Frustrating spins 1/2 and 5/2 on a doubly bridged pair of tetrahedra

Sites 1, 2, 3, 5, 7, 8 have spin s = 1/2; sites 4, 6 have spin s = 5/2. H = Σ J Sᵢ·Sⱼ over 14 bonds:
J = 2 on 3–6, 4–5
J = 1 on 1–4, 2–4, 3–4, 5–6, 6–7, 6–8
J = x on 1–2, 1–3, 2–3, 5–7, 5–8, 7–8
As x rises from 0, bound the first point x* at which the ground state's total spin changes.

Bounds are rounded outwards (lower ones down, upper ones up), and the intercepts and slopes of the states' lines are rounded up. Percentages come from the printed bounds.

Write H = A + xB. For x ≤ 0, Lieb–Mattis applies to the sublattices {1,2,3,5,7,8} and {4,6}, of spins 6×1/2 = 3 and 2×5/2 = 5, so S = 2. Let E be the lowest energy with S = 2, and F that of the other 8 sectors. Certified diagonalization (<0.1 s) gives, at x = 0:
S | multiplets | energy ≥ | slope ⟨B⟩ ≤
0 | 20 | −12.871 | 0.719
1 | 50 | −14.240 | 1.084
2 | 62 | −15.841 | 1.318
3 | 63 | −13.825 | 1.216
4 | 57 | −11.353 | 0.897
5 | 42 | −8.162 | 0.622
The 3 sectors left out have energy ≥ −4.549.

Split B into solvable pieces, with S(…) summing spins:
  0.5 S(1,2,3)² ≥ 0.5×(1/2)×(3/2) = 0.375; likewise S(5,7,8)²
Subtract the squares' s(s+1) terms, 3×0.75 = 2.25. So B ≥ 2×0.375 − 2.25 = −1.5. By Weyl, F ≥ −14.24 − 1.5x while E's state at x = 0 gives E ≤ −15.84 + 1.318x, so x* ≥ 1.6/2.818 ≥ 0.567.

E and F are concave, so they lie above their chords and below their states' lines ⟨A⟩ + x⟨B⟩. The spin holds while one of E's lines is under F's chords, and has changed once one of F's lines is under E's chords. A coarse scan first finds the spin changed at x = 3, so start there.
x = 3: E ≥ −13.228 with line −12.911 − 0.105x, and F ≥ −13.67 (S = 4) with line −9.169 − 1.499x.
  −15.84 + 1.318x minus F's chord is −1.6 at 0 and 1.784 at 3, so x* ≥ 3×1.6/3.384 ≥ 1.41.
  −9.169 − 1.499x minus E's chord is 6.672 at 0 and −0.438 at 3, so x* ≤ 3×6.672/7.11 ≤ 2.82.
x = 2: E ≥ −13.58 with line −15.111 + 0.767x, and F ≥ −12.85 (S = 1) with line −13.081 + 0.116x.
  [0, 2] is safe: at worst, at 2, −13.577 < −12.850.
  −15.111 + 0.767x minus F's chord is −0.727 at 2 and 0.86 at 3, so x* ≥ 2 + 1×0.727/1.587 ≥ 2.45.
  −9.169 − 1.499x minus E's chord is 1.413 at 2 and −0.438 at 3, so x* ≤ 2 + 1×1.413/1.851 ≤ 2.77.
x = 2.6: E ≥ −13.26 with line −13.958 + 0.269x, and F ≥ −13.07 (S = 4) with line −9.169 − 1.499x.
  [2, 2.6] is safe: at worst, at 2.6, −13.258 < −13.070.
  −13.958 + 0.269x minus F's chord is −0.1886 at 2.6 and 0.519 at 3, so x* ≥ 2.6 + 0.4×0.1886/0.7076 ≥ 2.706.
  −9.169 − 1.499x minus E's chord is 0.1936 at 2.6 and −0.438 at 3, so x* ≤ 2.6 + 0.4×0.1936/0.6316 ≤ 2.723.
x = 2.73: E ≥ −13.2329 with line −13.6276 + 0.1447x, and F ≥ −13.2647 (S = 4) with line −9.1696 − 1.4999x.
  −13.6276 + 0.1447x minus F's chord is −0.18138 at 2.6 and 0.032131 at 2.73, so x* ≥ 2.6 + 0.13×0.18138/0.213511 ≥ 2.7104.
  −9.1696 − 1.4999x minus E's chord is 0.19066 at 2.6 and −0.031427 at 2.73, so x* ≤ 2.6 + 0.13×0.19066/0.222087 ≤ 2.7117.

So 2.7104 ≤ x* ≤ 2.7117. The width is 0.048% of the lower end, and Weyl's bound reached 21% of that end. To first order in x, S = 0 would cross at (−12.871 + 15.841)/(1.318 − 0.719) ≈ 4.96. Classical spins start to cant near 1.67. Further diagonalization finds a ground state with S = 4 at x = 2.72, 3, 5 and 10.